A moment bootstrap for the extended Hubbard model on the stacked square-octagon lattice at n = 1

Spin-½ electrons move on an infinite three-dimensional lattice with sites A, B, C and D in each cell. Each cell's bonds, with the far end's cell offset in brackets, are of three types:
  α (in squares): A–B, A–D, B–C, C–D, with t = 1, V = 3
  β (between squares): A–C(1,0,0), B–D(0,1,0), with t = 1, V = 3
  γ (between layers): A–A(0,0,1), B–B(0,0,1), C–C(0,0,1), D–D(0,0,1), with t = 0.25, V = 0.75
Each site has five bonds.

  H = Σ_bonds [−t T_ij + V q_i q_j] + Σ_sites (U/2) q_i²,

with T_ij = Σ_σ (c†_iσ c_jσ + h.c.) and q_i = n_i − 1. Here U = 4. There is n = 1 electron per site, and e is the ground-state energy per site. Which families of operators raise the lower bound on e most?

Bounds on e are rounded outwards (lower ones down, upper ones up). Gaps and percentages come from the rounded bounds.

For any operators O_a, the matrix ⟨O_a† O_b⟩ is positive semidefinite. The expectation values (moments) of a ground state averaged over the symmetries of H, particle–hole included, obey this. So the least energy of all symmetric moments that do, and that have the given density, is a lower bound, which a sum of squares certifies. Sites are named by position, so B100 is site B of cell (1,0,0). The equation of motion
  [c↑(A001), H] = −0.25 [c↑(A000) + c↑(A002)] + 4(n↓(A001) − ½) c↑(A001) − [c↑(B001) + c↑(D001) + c↑(C101)] + 0.75 [q(A000) + q(A002)] c↑(A001) + 3 [q(B001) + q(D001) + q(C101)] c↑(A001)
suggests which O to try.

Positive density matrices on single bonds, kept throughout, give e ≥ −5.4839. At that optimum the amplitudes g = ⟨c†_i↑ c_j↑⟩ around a site have Σg² = 5 × 0.4535² ≈ 1.028, above Pauli's limit ⟨n↑⟩(1 − ⟨n↑⟩) = 0.500 × 0.500 ≈ 0.250. Operators are taken from windows: those of radius 0 to 2, counted in bonds, around the sites A000 B000 C000 hold 3, 13 and 34 sites. Taking as O every c_i and c†_i in the largest window gives −4.5844. That optimum has Σg² = 3 × 0.237² + 2 × 0.107² ≈ 0.191. The site is empty, spin up, spin down or doubly occupied with probabilities 0.470, 0.030, 0.030 and 0.470, for which Cauchy–Schwarz allows 0.030(√0.470 + √0.470)² ≈ 0.056, so no state has these moments. Adding b_iσ = (2n_i,−σ − 1)c_iσ gives −3.9522. With windows of radius 0, 1 and 2 this bound is −4.9617, −3.9887 and −3.9522.

Upper bounds come from trial states. Uncorrelated sites, filled at random so as to minimize just the on-site terms, have energy 0. A Hartree–Fock state in a doubled cell (densities that differ by up to 1.94 on equivalent sites) gives e ≤ −3.4670. Separate rods holding 11/20 of the bonds, in matrix-product states of bond dimension 50, give e ≤ −2.4003. A gap is the distance from a lower bound to −3.4670, relative to the energy 3.4670 gained over the uncorrelated sites.

Each round now tries every remaining family and keeps the best. One-site operators fill the window of radius 2, and the others that of radius 1, which has 17 bonds. Here a pair i, j is a bond; l is two bonds from i; S is the spin. Adjoints and all spin components are included. The 4-site ρ is the density matrix of the sites A000 B000 A001 C100. A ground state also has ⟨[H, O]⟩ = 0, which is tried for number-conserving O of low degree whose equation needs no new moments. Trials above a size limit were skipped. Each entry is the rise of the rounded lower bound, in percent of the distance 0.4852 from −3.9522 to the upper bound, and 0 stands for anything under 0.05.
family | new moments at first | round 1 | round 2 | round 3 | round 4 | round 5 | round 6
{n_i, n_i², S_i, c†_i c_j} | 290 | 58.1 | 6.5 | 0.2 | 0.9 | kept | kept
{c_i c_i, c_i c_j} | 98 | 0 | 0 | 0 | 0 | 0 | not tried
q_i c_j | 149 | 81.9 | kept | kept | kept | kept | kept
S_i c_j | 180 | 14.2 | 6.1 | 0.9 | kept | kept | kept
c†_i c_j c_j | 146 | 7.9 | 3.1 | 0.1 | 0.1 | 0.1 | kept
S_i S_j | 66 | 0 | 0 | 0 | 0 | 0 | not tried
c_i c_l | 154 | 0 | 0 | 0 | 0 | 0 | not tried
q_i c_l | 321 | 0.5 | 12.1 | kept | kept | kept | kept
S_i c_l | 443 | 0.2 | 1.3 | 0.7 | not tried | not tried | not tried
4-site ρ | 456 | 47.3 | 1.5 | 0 | 0 | not tried | not tried
⟨[H, O]⟩ = 0 | 0 | no equations | 0.4 | 0 | 0 | 0 | 0.2
Once q_i c_j is in, the gain from q_i c_l grows from 0.5% to 12.1%. Once q_i c_j is in, the gain from S_i c_l grows from 0.2% to 1.3%. Most of what {n_i, n_i², S_i, c†_i c_j} offered in round 1 is also supplied by q_i c_j. Most of what 4-site ρ offered in round 1 is also supplied by q_i c_j.

In the ladder each row adds to those above it. The last columns are some uncertified means at one optimum. Sums and limits use their unrounded values.
added | moments | largest matrix | seconds for this solve alone | lower bound | gap | q_i² | T_ij on α | q_i q_j on α | T_ij on β | T_ij on γ | Σg² | its Cauchy–Schwarz limit
bonds only | 19 | 4 | <0.1 | −5.4839 | 58% | 0.711 | 1.814 | −0.711 | 1.814 | 1.814 | 1.028 | 0.206
c_i | 42 | 34 | <0.1 | −4.5844 | 32% | 0.940 | 0.948 | −0.940 | 0.948 | 0.426 | 0.191 | 0.056
b_i | 98 | 68 | 0.1 | −3.9522 | 14% | 0.869 | 0.695 | −0.869 | 0.782 | 0.162 | 0.102 | 0.114
q_i c_j | 247 | 102 | 0.2 | −3.5546 | 2.5% | 0.952 | 0.372 | −0.928 | 0.399 | 0.069 | 0.028 | 0.045
q_i c_l | 651 | 164 | 1 | −3.4957 | 0.83% | 0.963 | 0.308 | −0.943 | 0.316 | 0.066 | 0.019 | 0.036
S_i c_j | 976 | 198 | 3 | −3.4914 | 0.70% | 0.964 | 0.303 | −0.942 | 0.316 | 0.067 | 0.018 | 0.034
{n_i, n_i², S_i, c†_i c_j} | 1230 | 198 | 4 | −3.4868 | 0.57% | 0.965 | 0.299 | −0.944 | 0.307 | 0.066 | 0.018 | 0.034
c†_i c_j c_j | 1569 | 232 | 4 | −3.4863 | 0.56% | 0.965 | 0.298 | −0.944 | 0.307 | 0.066 | 0.017 | 0.034
⟨[H, O]⟩ = 0 | 1569 | 232 | 4 | −3.4853 | 0.53% | 0.968 | 0.286 | −0.948 | 0.295 | 0.064 | 0.016 | 0.031
A spin with five neighbours has Σ_j S_i·S_j ≥ −1.75. In the row 'b_i', a site holds a spin with probability 0.131, which allows −0.229, yet the sum is −0.251. The later rows respect this to 0.01.

From the bound −3.4853 after round 6, leaving out c_i costs 0.0235; q_i c_j costs 0.0218; {n_i, n_i², S_i, c†_i c_j} costs 0.0040; q_i c_l costs 0.0032; S_i c_j costs 0.0022; b_i costs 0.0014; c†_i c_j c_j costs 0.0013; ⟨[H, O]⟩ = 0 costs 0.0010.

The gap 0.0183 of the best bound splits among the terms of H by the difference of their uncertified means:
term | coefficient per site | mean in the bound | in the best trial state | part of the gap
q_i² | 2 | 0.96779 | 0.97018 | 0.0048
T_ij on α bonds | −1 | 0.28644 | 0.27481 | 0.0116
q_i q_j on α bonds | 3 | −0.94783 | −0.94980 | −0.0059
T_ij on β bonds | −0.5 | 0.29464 | 0.27651 | 0.0091
q_i q_j on β bonds | 1.5 | −0.95007 | −0.94992 | 0.0002
T_ij on γ bonds | −0.25 | 0.06411 | 0.05780 | 0.0016
q_i q_j on γ bonds | 0.75 | −0.93663 | −0.94078 | −0.0031

Result: −3.4853 ≤ e ≤ −3.4670, a gap of 0.53%.